Delsarte–Yudin bounds for 6 particles on the sphere S³ with the soft-core repulsion 1/(1 + (r/1.5)⁶)

N = 6 classical particles lie on the unit sphere in ℝ⁴, and r is the chord between two. The energy E sums 1/(1 + (r/1.5)⁶) over all 15 pairs, and E₀ is its minimum. Particles may coincide.

Bounds, including those on the energy's second difference in N, are rounded outwards (lower ones down, upper ones up). Gaps and the slack on the trial come from the printed bounds.

Write 1/(1 + (r/1.5)⁶) as f(t), with t = x·y = 1 − r²/2. The zonal polynomials of S³ are P₁ = t, P₂ = (4t² − 1)/3, P₃ = 2t³ − t, P₄ = (16t⁴ − 12t² + 1)/5, P₅ = (16t⁵ − 16t³ + 3t)/3, … By the addition theorem, each structure factor S_k = 1 + (1/3) Σ_pairs P_k(t) is a sum of squares. For h = Σ c_k P_k,
E = 18 c₀ − 3 h(1) + Σ_pairs (f − h) + 3 Σ_(k≥1) c_k S_k,
so E₀ ≥ 18 c₀ − 3 h(1) if h ≤ f and c₁, c₂, … ≥ 0. Numerically f = 0.598 + 0.547 P₁ + 0.000239 P₂ − 0.151 P₃ − 0.0372 P₄ + 0.0293 P₅ + 0.0180 P₆ + … The negative P₃ term rules out h = f.

Linear programs find h, and interval arithmetic proves h ≤ f. The dual optimum (uncertified) gives a particle w partners at each contact point t, and its first negative S_k shows the least degree worth trying next.
degree | t (w) with w ≥ 0.01 | f(t) | lower bound | next S_k ≤ −0.002 (k ≤ 20) | seconds
1 | −0.417 (4.2), 1 (0.77) | 0.334, 1 | 6.5338 | – | 0.02

The best of 300 descents puts the particles on 3 sites, to within r = 0.02: 3 sites holding 2. Pairs of sites lie at t = −1/2 (×3). Its S_k start 0, 2.0, 3.0, 1.2, 2.0, 2.6. Its verified energy gives 6.5338 ≤ E₀ ≤ 6.5605. Random positions average 8.971, so the correlation energy (the amount that the upper bound saves) is 2.411. Relative to the correlation energy, the gap is 1.1% at degree 1.

A short certificate is exactly
h = 0.5295 + 0.47 P₁,
with h ≤ f proved on 9 subintervals. It has h(1) = 0.9995 against f(1) = 1, so E₀ ≥ 6.5325. Its slack on the trial is 0.0280. From unrounded values, the S_k supply under 0.1% of that. The table shares out the rest, assigning the trial's pairs to the nearest local minimum of f − h.
t | P₁ | f | h | pairs | share of slack
−0.418 | −0.418 | 0.3331 | 0.3330 | 12 | 94.6%
1 | 1 | 1.0000 | 0.9995 | 3 | 5.4%

The same h gives E₀ ≥ 0.26475N² − 0.49975N for every N.
N | lower | trial's sites × occupancy | upper
4 | 2.2370 | 4×1 | 2.2516
5 | 4.1200 | 5×1 | 4.2164
6 | 6.5325 | 3×2 | 6.5605
7 | 9.474 | 3×2 + 1×1 | 9.581
8 | 12.9460 | 4×2 | 13.0064
With the best bounds for 6, this puts E₀(7) − 2E₀(6) + E₀(5) between 0.47 and 0.73.

Must particles come close? If all pairs have r ≥ r₀, h ≤ f is only needed there, and degree 20 gives E ≥ 6.5392 for r₀ = 0.1, E ≥ 6.5553 for r₀ = 0.2 and E ≥ 6.5817 for r₀ = 0.3. The last exceeds the upper bound, so every ground state has a pair with r < 0.3.